Cutting a C₂₂H₁₆ hydrocarbon with four hexagons into fragments: lower bounds in the Hubbard model

The molecule is C₂₂H₁₆, with the SMILES C=Cc1ccc2cc(C=C)c3c4ccccc4ccc3c2c1. Its 22 carbons, numbered in that order, have one π orbital each, and the 25 bonds are 1–2–…–10, 11–12–…–22, 3–22, 6–21, 8–11, 11–20 and 12–17. The Hamiltonian is H = −t Σ hᵢⱼ + U Σ nᵢ↑nᵢ↓, where hᵢⱼ = Σσ (c†ᵢσ cⱼσ + h.c.) hops along a bond. Here t = 1 and U = 3, so energies are in units of t.

We bound E₀, the lowest energy of this finite lattice model with 22 π electrons, using interacting pieces of at most six atoms.

Bounds are rounded outwards (lower ones down, upper ones up), unless marked “about”. Gaps and percentages come from the printed numbers.

From above, the best determinant found, which breaks spin symmetry with |n↑ − n↓| up to 0.77, gives −14.521 and a matrix-product state of bond dimension 300 gives E₀ ≤ −16.983, with a hopping energy of −26.7. For a lower bound, put xᵢ = nᵢ − 1 and qᵢ = xᵢ²/2. Since Σxᵢ = 0, the on-site terms equal 3Σqᵢ. If H is cut into pieces, E₀ is at least the sum of their lowest eigenvalues, each taken over all electron numbers N and spins S (Anderson's bound).

Start with the bonds. Each term is shared equally among those of the 25 pieces that contain it. Like pieces share a row.

piece | how many | N, S | energy ≥
−h₁₂ + 3q₁ + (3/2)q₂ | 2 | 2, 0 | −1.1697
−h₂₃ + (3/2)q₂ + q₃ | 12 | 2, 0 | −1.4704
−h₄₅ + (3/2)(q₄ + q₅) | 5 | 2, 0 | −1.3861
−h₆,₂₁ + q₆ + q₂₁ | 6 | 2, 0 | −1.5616

So E₀ ≥ −2×1.1697 − 12×1.4704 − 5×1.3861 − 6×1.5616 = −36.2843. The pieces' ground states disagree: ⟨q₂⟩ is 0.127 in {1, 2} but 0.175 in {2, 3} (the trial state has 0.127). Moving a little of a term to the piece where it contributes the higher energy raises the sum.

The next table tunes the shares, then adds a free-electron piece that spans the whole graph (its minimum is −Σ|one-electron levels|), and then lets overlapping pieces trade terms Sᵢ·Sⱼ, xᵢxⱼ and longer hops that cancel in the sum. A piece that lies inside a larger one is dropped. A linking piece is a bond that those rings miss, with its neighbours if that makes at most six.

pieces | how many | atoms in each | equal | tuned | free piece | trades | gap/hopping energy | seconds
bonds | 25 | 2 | −36.29 | −36.16 | −25.72 | −25.72 | 33% | 5.4
stars (an atom and its neighbours) | 20 | 3–4 | −22.05 | −19.73 | −19.73 | −19.68 | 10% | 9.5
connected triples | 36 | 3 | −24.62 | −22.66 | −21.48 | −21.40 | 17% | 20
hexagons with linking pieces | 6 | 5–6 | −21.08 | −20.59 | −19.86 | −19.60 | 9.8% | 15
connected sets of four | 61 | 4 | −24.54 | −19.55 | −19.55 | −18.90 | 7.2% | 150
bonds with all their neighbours | 23 | 4–6 | −21.99 | −19.17 | −19.17 | −18.27 | 4.8% | 120

For the bonds with all their neighbours, the three steps remove 56%, 0% and 18% of the equal shares' gap. The connected sets of four end above the hexagons with linking pieces, although the latter have up to six atoms. Without the free piece, the tuned bonds do worse than simply dropping U, which gives about −30.07.

Here is a whole certificate on the hexagons with linking pieces, with the shares from the column “free piece” rounded. A piece's slack is its mean in the trial state less its bound.

piece | copies | N, S | energy ≥ | slack
−(h₁₂ + h₂₃) − 0.4(h₃₄ + h₃,₂₂) + 3(q₁ + q₂) + 2.4q₃ + 0.1q₄ + 0.2q₂₂ | 1 | 5, 1/2 | −2.083 | 0.126
−0.6(h₃₄ + h₂₁,₂₂) − 0.5h₃,₂₂ − h₄₅ − 0.7h₅₆ − 0.3h₆,₂₁ + 0.6q₃ + 2.9q₄ + 3q₅ + 1.5q₆ + 1.6q₂₁ + 2.8q₂₂ | 1 | 6, 0 | −2.627 | 0.401
−0.7h₆₇ − 0.3(h₆,₂₁ + h₂₀,₂₁) − 0.4h₇₈ − 0.1h₁₁,₂₀ + 1.5q₆ + 3.1q₇ + 0.1q₈ + 0.2q₁₁ + 0.7q₂₀ + 1.4q₂₁ | 1 | 6, 0 | −1.192 | 0.460
−0.4h₇₈ − 0.9h₈₉ − 0.6h₈,₁₁ − h₉,₁₀ − 0.1q₇ + 2.9q₈ + 3(q₉ + q₁₀) + q₁₁ | 1 | 4, 0 or 6, 0 | −2.084 | 0.227
−0.3(h₁₁,₁₂ + h₁₂,₁₇) − 0.4h₁₁,₂₀ − 0.7(h₁₇,₁₈ + h₁₉,₂₀) − 0.9h₁₈,₁₉ + 1.8q₁₁ + q₁₂ + 1.5q₁₇ + 3(q₁₈ + q₁₉) + 2.3q₂₀ | 1 | 6, 0 | −2.111 | 0.559
−0.7(h₁₂,₁₃ + h₁₆,₁₇) − 0.3h₁₂,₁₇ − (h₁₃,₁₄ + h₁₄,₁₅ + h₁₅,₁₆) + 2q₁₂ + 3(q₁₃ + q₁₄ + q₁₅ + q₁₆) + 1.5q₁₇ | 1 | 6, 0 | −3.313 | 0.312
−0.1(h₃,₂₂ + h₈₉ + h₁₈,₁₉) − 0.3(h₅₆ + h₆₇ + h₁₂,₁₃ + h₁₆,₁₇ + h₁₇,₁₈ + h₁₉,₂₀) − 0.4(h₆,₂₁ + h₈,₁₁ + h₁₂,₁₇ + h₂₁,₂₂) − 0.2h₇₈ − 0.7(h₁₁,₁₂ + h₂₀,₂₁) − 0.5h₁₁,₂₀ | 1 | free | −6.517 | 0.858

So E₀ ≥ −2.083 − 2.627 − 1.192 − 2.084 − 2.111 − 3.313 − 6.517 = −19.927. The slacks add up to 2.943, which is this certificate's gap up to rounding, and 29% of that lies in the free piece. The best entry in the table of all the cuts gives −18.27 ≤ E₀ ≤ −16.983.